Rydberg blockade on a 26-site patch of the honeycomb lattice, at detuning Δ = 1

26 atoms sit on a triangular grid of spacing 1 (dots are empty):
   .   .   1   .   .   .
 .   .   .   2   3   .
   .   4   5   .   6   7
 8   9   .  10  11   .
   .  12  13   .  14  15
16  17   .  18  19   .
   .  20  21   .  22  23
 .   .   .  24  25   .
   .   .  26   .   .   .
A radius of 2.3 blockades 105 pairs. No such pair may be doubly excited. In units of half the Rabi frequency, H = −Σ σˣᵢ − Δk on the allowed configurations, where k counts excited atoms and Δ = 1. Bound the lowest energy E₀.

Bounds, including those on Hψ/ψ, ⟨k⟩ and the cliques' levels, are rounded outwards (lower ones down, upper ones up). Widths come from the printed bounds.

Keeping the blockade only inside the cliques {1,2,3}, {4,5,9,10,12,13}, {6,7,11,14,15}, {8,16,17}, {18,19,21,22,24,25}, {20,26}, {23} enlarges the space, which can only lower the energy. Each clique is then a superatom whose drive grows as √size, with lowest level −(1 + √(1 + 4×6))/2 = −3, −(1 + √(1 + 4×5))/2 > −2.792, −(1 + √(1 + 4×3))/2 > −2.303, −(1 + √(1 + 4×2))/2 = −2 and −(1 + √(1 + 4×1))/2 > −1.619, so E₀ ≥ −2×3 − 2.792 − 2×2.303 − 2 − 1.619 = −17.017.

Off-diagonal elements are ≤ 0, so E₀ ≥ min Hψ/ψ for any ψ > 0 (Barta). The N(k) configurations with k excitations leave at most F(k) atoms free to be excited. Take ψ = 0.61ᵏ. Then Hψ/ψ (last column) is lowest for an excited set that leaves the most free:
k | N | such a set | its free atoms | F | −k/0.61 − k − 0.61F ≥
0 | 1 | {} | {1…26} | 26 | −15.86
1 | 26 | {1} | {6…26} | 21 | −15.45
2 | 220 | {1,7} | {8,9,10,12,13,16…26} | 16 | −15.04
3 | 744 | {1,7,23} | {8,9,10,12,13,16,17,18,20,21,24,26} | 12 | −15.24
4 | 978 | {1,7,23,26} | {8,9,10,12,13,16,17,18} | 8 | −15.44
5 | 420 | {1,7,8,10,23} | {20,21,24,26} | 4 | −15.64
6 | 48 | {1,6,8,13,22,26} | {} | 0 | −15.84
So this ψ gives E₀ ≥ −15.86. From above, ψ = 0.6ᵏ weights the rows by N×0.36ᵏ ≈ 1, 9.36, 28.5, 34.7, 16.4, 2.54, 0.104. The unrounded weights give ⟨k⟩ ≥ 2.6933, so E₀ ≤ −(1 + 2/0.6)⟨k⟩ ≤ −11.67.

Now let ψ be any function of k. Barta gives E₀ ≥ −15.4 if every ratio r(k) = ψ(k+1)/ψ(k) has F(k)r(k) ≤ 15.4 − k − k/r(k−1). Rounding each down:
  r(0) = 15.4/26 → 0.592
  r(1) = (15.4 − 1 − 1/0.592)/21 → 0.605
  r(2) = (15.4 − 2 − 2/0.605)/16 → 0.63
  r(3) = (15.4 − 3 − 3/0.63)/12 → 0.636
  r(4) = (15.4 − 4 − 4/0.636)/8 → 0.638
  r(5) = (15.4 − 5 − 5/0.638)/4 → 0.64
and finally 15.4 − 6 − 6/0.64 ≈ 0.025 ≥ 0. This is a tridiagonal eigenproblem with squared off-diagonals (k+1)F(k) = 26, 42, 48, 48, 40, 24. Rayleigh's upper bound replaces F(k) by its mean (k+1)N(k+1)/N(k), giving 26, 2²×220/26 ≈ 33.8, 3²×744/220 ≈ 30.4, 4²×978/744 ≈ 21.0, 5²×420/978 ≈ 10.7, 6²×48/420 ≈ 4.11.

Or each excited atom brings its own factor:
atoms | neighbours | factor | true occupation ≈
1, 26 | 1: {2,3,4,5} | 0.9 | 0.41
7, 23 | 7: {3,6,11,14,15} | 0.79 | 0.41
8, 16 | 8: {4,9,12,16,17} | 0.73 | 0.23
2, 24 | 2: {1,3,4,5,6,10,11} | 0.57 | 0.09
3, 25 | 3: {1,2,5,6,7,10,11} | 0.57 | 0.03
15 | 15: {6,7,11,14,19,22,23} | 0.68 | 0.04
4, 20 | 4: {1,2,5,8,9,10,12,13} | 0.55 | 0.05
6, 22 | 6: {2,3,5,7,10,11,14,15} | 0.52 | 0.09
9, 17 | 9: {4,5,8,10,12,13,16,17} | 0.47 | 0.05
5, 21 | 5: {1,2,3,4,6,9…13} | 0.4 | 0.03
14 | 14: {6,7,10,11,13,15,18,19,22,23} | 0.39 | 0.01
11, 19 | 11: {2,3,5,6,7,10,13,14,15,18,19} | 0.33 | 0.03
12 | 12: {4,5,8,9,10,13,16,17,18,20,21} | 0.35 | 0.02
10, 18 | 10: {2…6,9,11,12,13,14,18,19} | 0.66 | 0.11
13 | 13: {4,5,9,10,11,12,14,17…21} | 0.62 | 0.14
Of the 2437 configurations, none is worse than the first of these three:
  {1,7,10,17,22,26} excited, none free: −6 − 2/0.9 − 1/0.79 − 1/0.66 − 1/0.47 − 1/0.52 ≥ −15.054
  {1,6,8,13,22,26} excited, none free: −6 − 2/0.9 − 2/0.52 − 1/0.73 − 1/0.62 ≥ −15.052
  {1,7,10,17,23,24} excited, none free: −6 − 1/0.9 − 2/0.79 − 1/0.66 − 1/0.47 − 1/0.57 ≥ −15.040
So E₀ ≥ −15.054, against −15.86 with one factor.

Barta's and Rayleigh's bounds, each optimized separately, with parameters counted after symmetry and widths relative to the 6.4263 that driving provably gains below −6:
  ψ(k), from the two tridiagonal eigenvalues (6 parameters): [−15.3923, −11.7604], 57%
  a factor per excited atom (15 parameters): [−15.0293, −12.3301], 42%
  × a function of k (20 parameters): [−13.7910, −12.3533], 22%
  × a factor per free atom (35 parameters, 0.2 s): [−12.8128, −12.4175], 6.2%
  × pair factors at distance 2 in the blockade graph (94 parameters, 2 s): [−12.6141, −12.4213], 3.0%
  eigenvector (all 2437 configurations): [−12.4264, −12.4263]

Eigenvectors also give E₀ ≥ −11.6482 at Δ = 0.75 and −13.2881 at 1.25. By concavity in Δ, the ground state's ⟨k⟩ lies between 4(12.4263 − 11.6482) = 3.1124 and 4(13.2881 − 12.4263) = 3.4472.